Driven two-mode Jaynes–Cummings model with a Kerr term: which of two sectors lies lower

A doublet (σz = ±1, σ₊ = σ₋† = |↑⟩⟨↓|) couples to untruncated oscillators a and b. In units of a's quantum,
H = a†a + 0.75b†b + 0.5σz + 0.1a†²a² + 0.3(abσ₊ + a†b†σ₋) + 1.5(σ₊ + σ₋).
E₁ is the lowest energy among the states that H connects to |0,0,↓⟩ (no quanta in a, none in b), and E₂ the same for |0,1,↓⟩. Enclose E₂ − E₁.

Bounds are rounded outwards (lower ones down, upper ones up), and pivots are rounded down. Gaps come from the printed numbers.

First sector. abσ₊ annihilates |0,0,↓⟩, and σ₊ and a†b†σ₋ alternately generate |0,0,↓⟩, |0,0,↑⟩, |1,1,↓⟩, |1,1,↑⟩, |2,2,↓⟩, …. In this chain d(n) = ⟨n|H|n⟩ and β(n) = ⟨n−1|H|n⟩², counting sites from 0.
|j,j,↓⟩: d(2j) = j + 0.75j − 0.5 + 0.1j(j−1) = 0.1j² + 1.65j − 0.5, β(2j) = 0.09j².
|j,j,↑⟩: d(2j+1) = j + 0.75j + 0.5 + 0.1j(j−1) = 0.1j² + 1.65j + 0.5, β(2j+1) = 2.25.
Thus d = −0.5, 0.5, 1.25, 2.25, 3.2, 4.2, 5.35, 6.35, … and β = 0, 2.25, 0.09, 2.25, 0.36, 2.25, 0.81, 2.25, ….

Second sector. abσ₊ annihilates |0,1,↓⟩, and σ₊ and a†b†σ₋ alternately generate |0,1,↓⟩, |0,1,↑⟩, |1,2,↓⟩, |1,2,↑⟩, |2,3,↓⟩, ….
|j,j+1,↓⟩: d(2j) = j + 0.75(j+1) − 0.5 + 0.1j(j−1) = 0.1j² + 1.65j + 0.25, β(2j) = 0.09j(j+1).
|j,j+1,↑⟩: d(2j+1) = j + 0.75(j+1) + 0.5 + 0.1j(j−1) = 0.1j² + 1.65j + 1.25, β(2j+1) = 2.25.
Thus d = 0.25, 1.25, 2, 3, 3.95, 4.95, 6.1, 7.1, … and β = 0, 2.25, 0.18, 2.25, 0.54, 2.25, 1.08, 2.25, ….

In the first sector, ψ = (20, −15, 2, −1) has Σψ² = 630 and Σdψ² = −200 + 112.5 + 5 + 2.25 = −80.25, and the links subtract 2(300√2.25 + 30√0.09 + 2√2.25) ≥ 924, so ⟨H⟩ ≤ (−80.25 − 924)/630 ≤ −1.594. For any weight q > 0, a link can lower the energy by at most qψ(n)² + (β/q)ψ(n−1)², by a completed square. So H ≥ diag R, with R(n) = d(n) − q(n) − β(n+1)/q(n+1) and q(0) = 0. In the second sector, q(2j) = j+1 and q(2j+1) = 3 give, for n ≥ 1,
R(2j) = 0.1j² + 1.65j + 0.25 − (j+1) − 0.75 = 0.1j² + 0.65j − 1.5,
R(2j+1) = 0.1j² + 1.65j + 1.25 − 3 − 0.09(j+1) = 0.1j² + 1.56j − 1.84.
Beyond site 3, R(n) ≥ R(4) = 0.2 ≥ x = −0.86, so there the pivots of H − x, eliminated inwards by p(n) = d(n) − x − β(n+1)/p(n+1), are at least q(n). From q(4) = 3, rounding down:
p(3): 3.86 − 0.54/3 → 3.68
p(2): 2.86 − 2.25/3.68 → 2.248
p(1): 2.11 − 0.18/2.248 → 2.029
p(0): 1.11 − 2.25/2.029 → 0.001
All are positive, so E₂ ≥ −0.86 > −1.594 ≥ E₁.

Conversely, for E₂, ψ = (20, −15, 3, −1) has Σψ² = 635 and Σdψ² = 100 + 281.25 + 18 + 3 = 402.25, and the links subtract 2(300√2.25 + 45√0.18 + 3√2.25) ≥ 947.18, so ⟨H⟩ ≤ (402.25 − 947.18)/635 ≤ −0.858. For E₁, q(2j) = 2j and q(2j+1) = 3 give
R(2j) = 0.1j² + 1.65j − 0.5 − 2j − 0.75 = 0.1j² − 0.35j − 1.25,
R(2j+1) = 0.1j² + 1.65j + 0.5 − 3 − 0.045(j+1) = 0.1j² + 1.605j − 2.545.
Beyond site 3, R(n) ≥ R(4) = −1.55 ≥ x = −1.596, and from q(4) = 4:
p(3): 3.846 − 0.36/4 → 3.756
p(2): 2.846 − 2.25/3.756 → 2.246
p(1): 2.096 − 0.09/2.246 → 2.055
p(0): 1.096 − 2.25/2.055 → 0.001
Hence 0.734 ≤ E₂ − E₁ ≤ −0.858 + 1.596 = 0.738.

With more digits, and the two gaps' sum relative to the splitting of about 0.736:
last site kept | E₁ | E₂ | both gaps/splitting | decided | time
1 | [−1.597, −1.581] | [−0.863, −0.831] | 0.065 | yes | 6 ms
2 | [−1.5960, −1.5920] | [−0.8609, −0.8529] | 0.016 | yes | 5 ms
3 | [−1.594955, −1.594869] | [−0.85899, −0.85863] | 6.1e-4 | yes | 6 ms
4 | [−1.594954, −1.594940] | [−0.858887, −0.858844] | 7.7e-5 | yes | 7 ms
So 0.736053 ≤ E₂ − E₁ ≤ 0.736110 from the last row, against 0.75 without the coupling. The last row's upper states have ⟨a†a⟩ ≈ 0.00715, ⟨b†b⟩ ≈ 0.00715 and ⟨σz⟩ ≈ −0.308, against ⟨a†a⟩ ≈ 0.0144, ⟨b†b⟩ ≈ 1.01 and ⟨σz⟩ ≈ −0.299 (uncertified).

With the couplings scaled by λ:
λ | E₂ − E₁
0.25 | [0.749, 0.750]
0.5 | [0.747, 0.748]
0.75 | [0.742, 0.743]
1 | [0.736, 0.737]
1.25 | [0.727, 0.728]
1.5 | [0.716, 0.717]
2 | [0.690, 0.691]